Exactly solvable pieces for the spin-1/2 Heisenberg model on the doubly decorated simple cubic lattice, J = (1, 2/3)

Spins 1/2 sit on the infinite simple cubic lattice with two extra sites in a row on every bond. Its 3D cell has seven sites (A, B1 to B6), and B2(−1,0,0) is B2 shifted by (−1,0,0) cells. Each cell's nine bonds form two symmetry classes:
class 1, J₁ = 1: A–B1, A–B2, A–B3, A–B4, A–B5, A–B6 (making six-arm stars)
class 2, J₂ = 2/3: B1–B2(−1,0,0), B3–B5(0,0,1), B4–B6(0,−1,0) (making dimers)
H = Σ J Sᵢ·Sⱼ counts each bond once, with ħ = 1. Bound the ground-state energy per site, e.

Decimal bounds are rounded outwards (lower ones down, upper ones up). Gaps and percentages come from the printed numbers.

Let cₖ be the mean of ⟨S·S⟩ over class k. The classes have 6/7 and 3/7 bonds per site, so e = (6/7)c₁ + (2/7)c₂. An operator inequality on a small piece, averaged over its symmetry copies, constrains c₁ and c₂ in any state. Minimizing e under such constraints gives a lower bound. A piece's sites are numbered as listed, and a sum of spins shares its letter with its quantum number.

Single bonds allow −3/4 ≤ c₁, c₂ ≤ 1/4, so e ≥ −6/7, with the optimum c = (−3/4, −3/4).

Stars.
(a) On the two-arm star {B1, A, B2(−1,0,0)}, K = S₂+S₃ and T = S₁+K give S₁·K = (1/2)T(T+1) − (1/2)K(K+1) − 3/8, with minimum −1 at (K, T) = (1, 1/2) (next 0 at (0, 1/2), then 1/2 at (1, 3/2)). Its bonds 1–2 (class 1) and 1–3 (class 2) give c₁ + c₂ ≥ −1, which the last optimum's −3/2 violates.
(b) On the six-arm star {A, B1, B2, B3, B4, B5, B6}, K = S₂+…+S₇ and T = S₁+K give S₁·K = (1/2)T(T+1) − (1/2)K(K+1) − 3/8, with minimum −2 at (K, T) = (3, 5/2) (next −3/2 at (2, 3/2), then −1 at (1, 1/2)). Its six bonds of class 1 give 6c₁ ≥ −2, which the last optimum's −9/2 violates.
By (a) and (b), e = (2/7)(c₁ + c₂) + (2/21)(6c₁) ≥ −2/7 − 4/21 = −10/21, now at c = (−1/3, −2/3).

Trial states give upper bounds.
Put B1, B2, B3, B4, B5 and B6 down and A up, reversing with each step along the first, second or third axis. Then 6 of 6 and 3 of 3 bonds are antiparallel, so c = (−1/4, −1/4) and e ≤ −2/7 < −0.2857.
On each antiparallel bond, with i up and j down, now apply exp(−2iθ SˣᵢSʸⱼ), and write s = sin θ, u = cos θ. These gates commute, and a partner of spin S shortens a site's mean spin by u^(2S). Summing 2S over a site's partners gives m = 6 (A) and 2 (B1, B2, B3, B4, B5, B6). With g = uᵐ⁻¹, a gated bond's ⟨S·S⟩ is multiplied by gᵢgⱼ + s(gᵢ + gⱼ):
  c₁ = −(1/4)u⁶ − (1/4)su − (1/4)su⁵
  c₂ = −(1/4)u² − (1/2)su
At s = 0.32, c ≈ (−0.3177, −0.3760) and e ≤ −0.3797.
Or isolate the two-arm star {A, B1, B2} and the bonds {B3, B5(0,0,1)} and {B4, B6(0,−1,0)}, repeated in every cell. Rotation-averaged ground states make all other bonds vanish. On {A, B1, B2}, the levels are those of (a). So e ≤ (−1 − 2 × 1/2)/7 = −2/7 < −0.2857.

Each row keeps the pieces above it, except in the last column. Gaps run from the exact fractions above to the −0.3797 of the gated state, relative to its magnitude.
pieces added | inequalities kept for these pieces (the strongest for each left side) | e ≥ | gap | e ≥ from these and single bonds
single bonds | 4 | −0.8572 | 126% | −0.8572
stars | 2 | −0.4762 | 25% | −0.4762

So −0.4762 ≤ e ≤ −0.3797. The gated state leaves slack 0.3063 in (a) and 0.0938 in (b). Multiplied by 2/7 and 2/21, that is 91% and 9% of the gap of 0.0965. With e ≤ −0.3797, the inequalities above force −0.334 ≤ c₁ ≤ −0.192; c₂ ≤ −0.328. Separable pairs have c₂ ≥ −1/4, so there are entangled bonds in class 2.